Classical Heisenberg spins on the fcc lattice, with J₁, J₂, J₄, J₅ and J₆

The infinite fcc lattice consists of the integer points (x, y, z) with x + y + z even, with metric R² = x² + y² + z². Each site has a classical unit vector S in three dimensions, and H = Σ J Sᵢ·Sⱼ, counting each pair once, with couplings labelled by symmetry class.

class | R² | example | pairs per site
1 | 2 | (0,0,0) to (1,1,0) | 6
2 | 4 | (0,0,0) to (2,0,0) | 3
4 | 8 | (0,0,0) to (2,2,0) | 6
5 | 10 | (0,0,0) to (3,1,0) | 12
6 | 12 | (0,0,0) to (2,2,2) | 4

Bound the ground-state energy per site, E₀, for (J₁, J₂, J₄, J₅, J₆) = (−8, −1, 3, 1, 1), (8, −4, −3, 4, 3), (6, −3, 2, 3, 5) and (6, 5, 1, 5, −1).

Decimal bounds are rounded outwards (lower ones down, upper ones up). The field that saturates the spins is rounded up, and gaps come from the printed bounds.

The Luttinger–Tisza method relaxes |S| = 1 on every site to ⟨|S|²⟩ = 1 on average. The energy is then a quadratic form in Fourier modes, so E₀ ≥ min λ(k), where λ is Λ = ½ Σ J e^(ik·r), summed over the separations r. Here k·r = ux + vy + wz.
Λ = 2J₁(cos u cos v + cos u cos w + cos v cos w) + J₂(cos 2u + cos 2v + cos 2w) + 2J₄(cos 2u cos 2v + cos 2u cos 2w + cos 2v cos 2w) + 2J₅(cos 3u cos v + cos 3u cos w + cos u cos 3v + cos u cos 3w + cos 3v cos w + cos v cos 3w) + 4J₆ cos 2u cos 2v cos 2w

Symmetric points of the zone give:
k₁ = (0°, 0°, 0°): 6J₁ + 3J₂ + 6J₄ + 12J₅ + 4J₆
k₂ = (180°, 0°, 0°): 3J₂ + 6J₄ + 4J₆ − 2J₁ − 4J₅
k₃ = (180°, 90°, 0°): J₂ − 2J₁ − 2J₄ − 4J₅ − 4J₆
k₄ = (90°, 90°, 90°): 6J₄ − 3J₂ − 4J₆

For (−8, −1, 3, 1, 1), in terms of each class's mean C = ⟨Sᵢ·Sⱼ⟩, the energy per site is E = −48C₁ − 3C₂ + 18C₄ + 12C₅ + 4C₆ ≥ −85. A squared sum of the spins a, b, c, … of a cluster is never negative, and averaging it over the cluster's symmetry images constrains these means. Brackets give the classes of its pairs. Elaborate squares can do better than simple ones, but are listed only where they match the best bound from λ.
On the tetrahedron a (1,2,−1), b (0,0,0), c (1,1,0), d (3,0,1) [ac, bc in class 1; ab, cd in a further class 3, with R² = 6; bd in 5; ad in 6], ⟨|a + b − c + d|²⟩ = 4 − 4C₁ + 2C₅ + 2C₆, so L₁ = 2 − 2C₁ + C₅ + C₆ ≥ 0.
On the 4-site cluster a (0,−2,0), b (−2,0,0), c (0,0,0), d (1,1,0) [cd in 1; ac, bc in 2; ab in 4; ad, bd in 5], L₂ = ⟨|a + b − 2c + d|²⟩ = 7 − 4C₁ − 8C₂ + 2C₄ + 4C₅ ≥ 0.
On (0,0,0), (1,1,0), (2,2,0) [ab, bc in 1; ac in 4], L₃ = ⟨|a − b + c|²⟩ = 3 − 4C₁ + 2C₄ ≥ 0.
On the centred square a (0,0,0), b (2,0,0), c (1,1,0), d (0,2,0), e (2,2,0) [ac, bc, cd, ce in 1; ab, ad, be, de in 2; ae, bd in 4], ⟨|a + b − 2c + d + e|²⟩ = 8 − 16C₁ + 8C₂ + 4C₄, so L₄ = 2 − 4C₁ + 2C₂ + C₄ ≥ 0.
On the sites of L₂, ⟨|a + b − c + d|²⟩ = 4 − 2C₁ − 4C₂ + 2C₄ + 4C₅, so L₅ = 2 − C₁ − 2C₂ + C₄ + 2C₅ ≥ 0. So E + 161/4 = 4L₁ + (1/2)L₂ + (21/4)L₃ + (7/2)L₄ + 3L₅ ≥ 0.
In floating point, λ = −17, 31, 1, 17 at the symmetric points. A numerical search suggests the line k = (q, q, 0). Along it, with t = cos q, λ = 56t⁴ + 16t³ − 48t² − 40t − 1, which is least at t = 0.7220. The least found is −33.6625, at k = (43.8°, 43.8°, 0°). A grid of N steps along each reciprocal period misses at most B(2π/N)²/8, where B sums bounds on Λ's second derivatives in those phases. With B = 315, the grids N = 8, 64, 8192 (refined only where needed, in interval arithmetic) have the least λ = −33.6274, −33.6397, −33.6625, and so prove E₀ ≥ −58.0, −34.02, −33.6626, in 7 s.
Coplanar spins at azimuth k·r on the site at r, with k = (43.8°, 43.8°, 0°), all at polar angle 90° (as whenever none is given), have C = (0.654819, 0.361250, 0.028502, −0.138953, 0.001754) and E ≤ −33.6624. So −33.6626 ≤ E₀ ≤ −33.6624. Relative to the size of the upper bound, the gaps were 153% (bonds), 20% (squares) and 0.00059% (Luttinger–Tisza, all from the grid and rounding). The lower bound used only ⟨|S|²⟩ = 1, so it holds for every mode. The uniform mode has eigenvalue −17, so at magnetization M, E ≥ −33.6626 + 16.6626M², and a field h ≥ 33.33, which adds −hM, saturates the spins.

For (8, −4, −3, 4, 3), E = 48C₁ − 12C₂ − 18C₄ + 48C₅ + 12C₆ ≥ −138.
On the tetrahedron a (0,0,0), b (3,1,0), c (3,0,1), d (0,1,1) [ad, bc in 1; ab, ac, bd, cd in 5], ⟨|a + b + c + d|²⟩ = 4 + 4C₁ + 8C₅, so L₆ = 1 + C₁ + 2C₅ ≥ 0.
On the regular tetrahedron a (0,0,0), b (1,1,0), c (1,0,1), d (0,1,1) [all pairs in class 1], ⟨|a + b + c + d|²⟩ = 4 + 12C₁, so L₇ = 1 + 3C₁ ≥ 0.
On the rectangle a (0,0,0), b (2,2,0), c (0,0,2), d (2,2,2) [ac, bd in 2; ab, cd in 4; ad, bc in 6], ⟨|a − b − c + d|²⟩ = 4 − 4C₂ − 4C₄ + 4C₆, so L₈ = 1 − C₂ − C₄ + C₆ ≥ 0. So E + 50 = 24L₆ + 8L₇ + 12L₈ + 6(1 − C₄) ≥ 0.
Here λ = 78, −50, −42, −18 at the symmetric points. The least found is −50, at k₂.
Collinear spins with k = (180°, 0°, 0°) have C = (−1/3, 1, 1, −1/3, 1) and E = −50. So E₀ = −50. The gaps were 176% (bonds) and 0 (squares).

For (6, −3, 2, 3, 5), E = 36C₁ − 9C₂ + 12C₄ + 36C₅ + 20C₆ ≥ −113.
On a (−1,−1,0), b (2,0,0), c (1,1,0), d (0,2,0) [bc, cd in 1; ac, bd in 4; ab, ad in 5], ⟨|a + b + c + d|²⟩ = 4 + 4C₁ + 4C₄ + 4C₅, so L₉ = 1 + C₁ + C₄ + C₅ ≥ 0. So E + 51 = (15/2)L₆ + (5/2)L₇ + 9L₈ + 21L₉ + 11(1 + C₆) ≥ 0.
Here λ = 95, −1, −51, 1 at the symmetric points. The least found is −51, at k₃.
Coplanar spins with k = (180°, 90°, 0°) have C = (−1/3, 1/3, −1/3, −1/3, −1) and E = −51. So E₀ = −51. The gaps were 122% (bonds) and 0 (squares).

For (6, 5, 1, 5, −1), E = 36C₁ + 15C₂ + 6C₄ + 60C₅ − 4C₆ ≥ −121.
On the octahedron a (0,0,0), b (0,2,0), c (2,2,0), d (0,0,2), e (2,0,2), f (2,2,2) [ab, ad, bc, cf, de, ef in 2; ac, ae, bd, bf, ce, df in 4; af, be, cd in 6], ⟨|b + d + f − a − c − e|²⟩ = 6 − 12C₂ + 12C₄ − 6C₆, so L₁₀ = 1 − 2C₂ + 2C₄ − C₆ ≥ 0.
On a (1,0,−1), b (0,0,0), c (2,0,0), d (1,3,0), e (1,0,1) [ab, ac, be, ce in 1; ae, bc in 2; ad, bd, cd, de in 5], L₁₁ = ⟨|a + b + c + d + e|²⟩ = 5 + 8C₁ + 4C₂ + 8C₅ ≥ 0.
On a (1,−1,0), b (0,0,0), c (2,0,0), d (−1,1,0), e (0,2,0), f (2,2,0) [ab, ac, bd, de in 1; bc, be, cf, ef in 2; ad, bf, ce in 4; ae, af, cd, df in 5], ⟨|a + b + c + d + e + f|²⟩ = 6 + 8C₁ + 8C₂ + 6C₄ + 8C₅, so L₁₂ = 3 + 4C₁ + 4C₂ + 3C₄ + 4C₅ ≥ 0.
On the sites of L₁₁, ⟨|a + b + c + 2d + e|²⟩ = 8 + 8C₁ + 4C₂ + 16C₅, so L₁₃ = 2 + 2C₁ + C₂ + 4C₅ ≥ 0. So E + 179/5 = (21/10)L₁₀ + (6/5)L₁₁ + (3/5)L₁₂ + 12L₁₃ + (19/10)(1 − C₆) ≥ 0.
Here λ = 113, −15, −25, −5 at the symmetric points. A numerical search suggests the line k = (q, q, q). Along it, with t = cos 2q, λ = −4t³ + 66t² + 63t − 12, which is least at t = −0.4582. The least found is −26.6253, at k = (58.6°, 58.6°, 58.6°). With B = 621, the grids N = 8, 64, 8192 have the least λ = −25, −26.6128, −26.6253, and so prove E₀ ≥ −72.9, −27.37, −26.6254, in 0.5 s.
Coplanar spins with k = (58.6°, 58.6°, 58.6°) have C = (0.27145, −0.45710, 0.20894, −0.51961, −0.09551) and E ≤ −26.6252. So −26.6254 ≤ E₀ ≤ −26.6252. The gaps were 354% (bonds), 34% (squares) and 0.00075% (Luttinger–Tisza, all from the grid and rounding).